Do the charges −1, −1.1 and 1.05 bind at masses 1, 1/2 and 1/4?

In the 3D continuum (ħ = 1), three particles with masses 1, 1/2 and 1/4 and charges −1, −1.1 and 1.05 have
H = p₁²/2 + p₂² + 2p₃² + 1.1/r₁₂ − 1.05/r₁₃ − 1.155/r₂₃.
E is the bottom of the spectrum at zero total momentum.

Final and intermediate bounds are rounded outwards (lower ones down, upper ones up), with their coefficients rounded in the safe direction. Percentages come from the printed numbers.

1. The threshold. The atom 13 has reduced mass 0.2 and energy −0.11025 and the atom 23 has reduced mass 1/6 and energy −0.11116875, so binding means E < −0.11116875. Far away, particle 1 feels 1/(20r), so any binding has to come from short distances.

2. One exponential. Any state's mean energy bounds E from above. Put r₁₂ = x + y, r₁₃ = x + z, r₂₃ = y + z, with volume r₁₂r₁₃r₂₃ dx dy dz. For the weight exp(−αx − βy − γz), let Π = αβγ. In units of 1/Π³, the overlap (the integral of 1) is 2(α + β + γ)(αβ + αγ + βγ) − 4Π, and the integral of 1/r₁₂ is 2α²β² + (α + β + γ)Π. By parts, ψ = e^(−F) has ⟨p²⟩ = ⟨∇²F⟩/2. Between two exponentials with exponents a, b and a′, b′ at a particle, its p² gives (a + b)(a′ + b′) − (ab′ + a′b)(1 − cos θ), with θ the angle there, and the integral of 1 − cos θ₁ is 4α²(β + γ). Take ψ = exp(−r₁₂/2 − 13r₁₃/2).
ψ² has (α, β, γ) = (14, 1, 13), Π = 182 and overlap 2·28·209 − 4·182 = 10976. 1/r₁₂ gives 2·14² + 5096 = 5488, 1/r₁₃ gives 2·182² + 5096 = 71344 and 1/r₂₃ gives 2·13² + 5096 = 5434.
Then p₁² gives (1/2)·5488 + (13/2)·71344 = 466480, p₂² gives (1/2)·5488 = 2744 and p₃² gives (13/2)·71344 = 463736. The kinetic energy is (1/2)·466480 + 2744 + 2·463736 = 1163456 and the net attraction is −1.1·5488 + 1.05·71344 + 1.155·5434 = 75150.67.
Multiplying the exponents by λ gives ⟨H⟩ ≤ 106λ² − 6.84681λ. At λ ≈ 0.03230, E ≤ −6.84681²/(4·106) ≤ −0.11056. That is 0.55% above −0.11116875.

3. Two exponentials. Take ψ = φ + 0.9χ, with φ = exp(−3r₁₃ − 8r₂₃) and χ = exp(−r₁₂ − 9r₁₃ − r₂₃).
φ² has (α, β, γ) = (6, 16, 22), Π = 2112 and overlap 2·44·580 − 4·2112 = 42592. 1/r₁₂ gives 2·96² + 92928 = 111360, 1/r₁₃ gives 2·132² + 92928 = 127776 and 1/r₂₃ gives 2·352² + 92928 = 340736.
Then p₁² gives 3·127776 = 383328, p₂² gives 8·340736 = 2725888 and p₃² gives 3·127776 + 8·340736 = 3109216. The kinetic energy is (1/2)·383328 + 2725888 + 2·3109216 = 9135984 and the net attraction is −1.1·111360 + 1.05·127776 + 1.155·340736 = 405218.88.
φχ has (α, β, γ) = (13, 10, 21), Π = 2730 and overlap 2·44·613 − 4·2730 = 43024. 1/r₁₂ gives 2·130² + 120120 = 153920, 1/r₁₃ gives 2·273² + 120120 = 269178 and 1/r₂₃ gives 2·210² + 120120 = 208320. The three 1 − cos θ give 20956, 13600 and 40572.
Then p₁² gives 30·43024 − 3·20956 = 1227852, p₂² gives 16·43024 − 8·13600 = 579584 and p₃² gives 110·43024 − 75·40572 = 1689740. The kinetic energy is (1/2)·1227852 + 579584 + 2·1689740 = 4572990 and the net attraction is −1.1·153920 + 1.05·269178 + 1.155·208320 = 707869/2.
χ² has (α, β, γ) = (20, 4, 20), Π = 1600 and overlap 2·44·560 − 4·1600 = 42880. 1/r₁₂ gives 2·80² + 70400 = 83200, 1/r₁₃ gives 2·400² + 70400 = 390400 and 1/r₂₃ gives 2·80² + 70400 = 83200.
Then p₁² gives 83200 + 9·390400 = 3596800, p₂² gives 83200 + 83200 = 166400 and p₃² gives 9·390400 + 83200 = 3596800. The kinetic energy is (1/2)·3596800 + 166400 + 2·3596800 = 9158400 and the net attraction is −1.1·83200 + 1.05·390400 + 1.155·83200 = 414496.
Relative to φ², the other two have the weights 1.8·(352/455)³ ≈ 0.8334246 and 0.81·(33/25)³ ≈ 1.862974. The sums are about 158333.6 for the norm, 30009090 for the kinetic energy and 1472392 for the attraction.
Multiplying the exponents by λ gives ⟨H⟩ ≤ 189.531λ² − 9.29930λ. At λ ≈ 0.02453, E ≤ −9.29930²/(4·189.531) ≤ −0.11406.

Result: E ≤ −0.11406. The system is bound by at least 0.11406 − 0.11116875 ≥ 0.00289, or about 2.6% of the atom's binding energy, which step 2's state missed. A large basis gives −0.11817 (uncertified), so the proof finds about 41% of the binding.
Step 3's state has ⟨1/r₁₂⟩ ≤ 0.0612, ⟨1/r₁₃⟩ ≈ 0.167 and ⟨1/r₂₃⟩ ≈ 0.104. So it stays below −0.11116875 while the coefficient of 1/r₁₂ is under 1.1 + 0.00289/0.0612 ≥ 1.147.

Second case. Three particles with masses 1, 1/2 and 1/4 and charges −1, −0.95 and 1.1 have
H = p₁²/2 + p₂² + 2p₃² + 0.95/r₁₂ − 1.1/r₁₃ − 1.045/r₂₃.

1. The threshold. The atom 13 has reduced mass 0.2 and energy −0.121 and the atom 23 has reduced mass 1/6 and energy −43681/480000, so binding means E < −0.121. Far away, particle 2 feels −0.095/r, which guarantees some binding but not how much.

2. One exponential. Take ψ = exp(−r₁₂/2 − 6r₁₃ − r₂₃/2).
ψ² has (α, β, γ) = (13, 2, 13), Π = 338 and overlap 2·28·221 − 4·338 = 11024. 1/r₁₂ gives 2·26² + 9464 = 10816, 1/r₁₃ gives 2·169² + 9464 = 66586 and 1/r₂₃ gives 2·26² + 9464 = 10816.
Then p₁² gives (1/2)·10816 + 6·66586 = 404924, p₂² gives (1/2)·10816 + (1/2)·10816 = 10816 and p₃² gives 6·66586 + (1/2)·10816 = 404924. The kinetic energy is (1/2)·404924 + 10816 + 2·404924 = 1023126 and the net attraction is −0.95·10816 + 1.1·66586 + 1.045·10816 = 74272.12.
Multiplying the exponents by λ gives ⟨H⟩ ≤ 92.8090λ² − 6.73731λ. At λ ≈ 0.03630, E ≤ −6.73731²/(4·92.8090) ≤ −0.12227. That is 1.0% below −0.121.

3. Two exponentials. Take ψ = φ + 0.9χ, with φ = exp(−r₁₂ − 9r₁₃ − r₂₃) and χ = exp(r₁₂ − 6r₁₃ − 9r₂₃).
φ² has (α, β, γ) = (20, 4, 20), Π = 1600 and overlap 2·44·560 − 4·1600 = 42880. 1/r₁₂ gives 2·80² + 70400 = 83200, 1/r₁₃ gives 2·400² + 70400 = 390400 and 1/r₂₃ gives 2·80² + 70400 = 83200.
Then p₁² gives 83200 + 9·390400 = 3596800, p₂² gives 83200 + 83200 = 166400 and p₃² gives 9·390400 + 83200 = 3596800. The kinetic energy is (1/2)·3596800 + 166400 + 2·3596800 = 9158400 and the net attraction is −0.95·83200 + 1.1·390400 + 1.045·83200 = 437344.
φχ has (α, β, γ) = (15, 10, 25), Π = 3750 and overlap 2·50·775 − 4·3750 = 62500. 1/r₁₂ gives 2·150² + 187500 = 232500, 1/r₁₃ gives 2·375² + 187500 = 468750 and 1/r₂₃ gives 2·250² + 187500 = 312500. The three 1 − cos θ give 31500, 16000 and 62500.
Then p₁² gives 50·62500 + 3·31500 = 3219500, p₂² gives 16·62500 − 8·16000 = 872000 and p₃² gives 150·62500 − 87·62500 = 3937500. The kinetic energy is (1/2)·3219500 + 872000 + 2·3937500 = 10356750 and the net attraction is −0.95·232500 + 1.1·468750 + 1.045·312500 = 1242625/2.
χ² has (α, β, γ) = (10, 16, 30), Π = 4800 and overlap 2·56·940 − 4·4800 = 86080. 1/r₁₂ gives 2·160² + 268800 = 320000, 1/r₁₃ gives 2·300² + 268800 = 448800 and 1/r₂₃ gives 2·480² + 268800 = 729600.
Then p₁² gives −320000 + 6·448800 = 2372800, p₂² gives −320000 + 9·729600 = 6246400 and p₃² gives 6·448800 + 9·729600 = 9259200. The kinetic energy is (1/2)·2372800 + 6246400 + 2·9259200 = 25951200 and the net attraction is −0.95·320000 + 1.1·448800 + 1.045·729600 = 952112.
Relative to φ², the other two have the weights 1.8·(32/75)³ ≈ 0.1398101 and 0.81·(1/3)³ = 0.03. The sums are about 54200.5 for the norm, 11384900 for the kinetic energy and 552773 for the attraction.
Multiplying the exponents by λ gives ⟨H⟩ ≤ 210.052λ² − 10.1986λ. At λ ≈ 0.02428, E ≤ −10.1986²/(4·210.052) ≤ −0.12379.

Result: E ≤ −0.12379. The system is bound by at least 0.12379 − 0.121 = 0.00279, or about 2.3% of the atom's binding energy. A large basis gives −0.12616 (uncertified), so the proof finds about 54% of the binding.
Step 3's state has ⟨1/r₁₂⟩ ≤ 0.0562, ⟨1/r₁₃⟩ ≈ 0.210 and ⟨1/r₂₃⟩ ≈ 0.0666. So it stays below −0.121 while the coefficient of 1/r₁₂ is under 0.95 + 0.00279/0.0562 ≥ 0.999.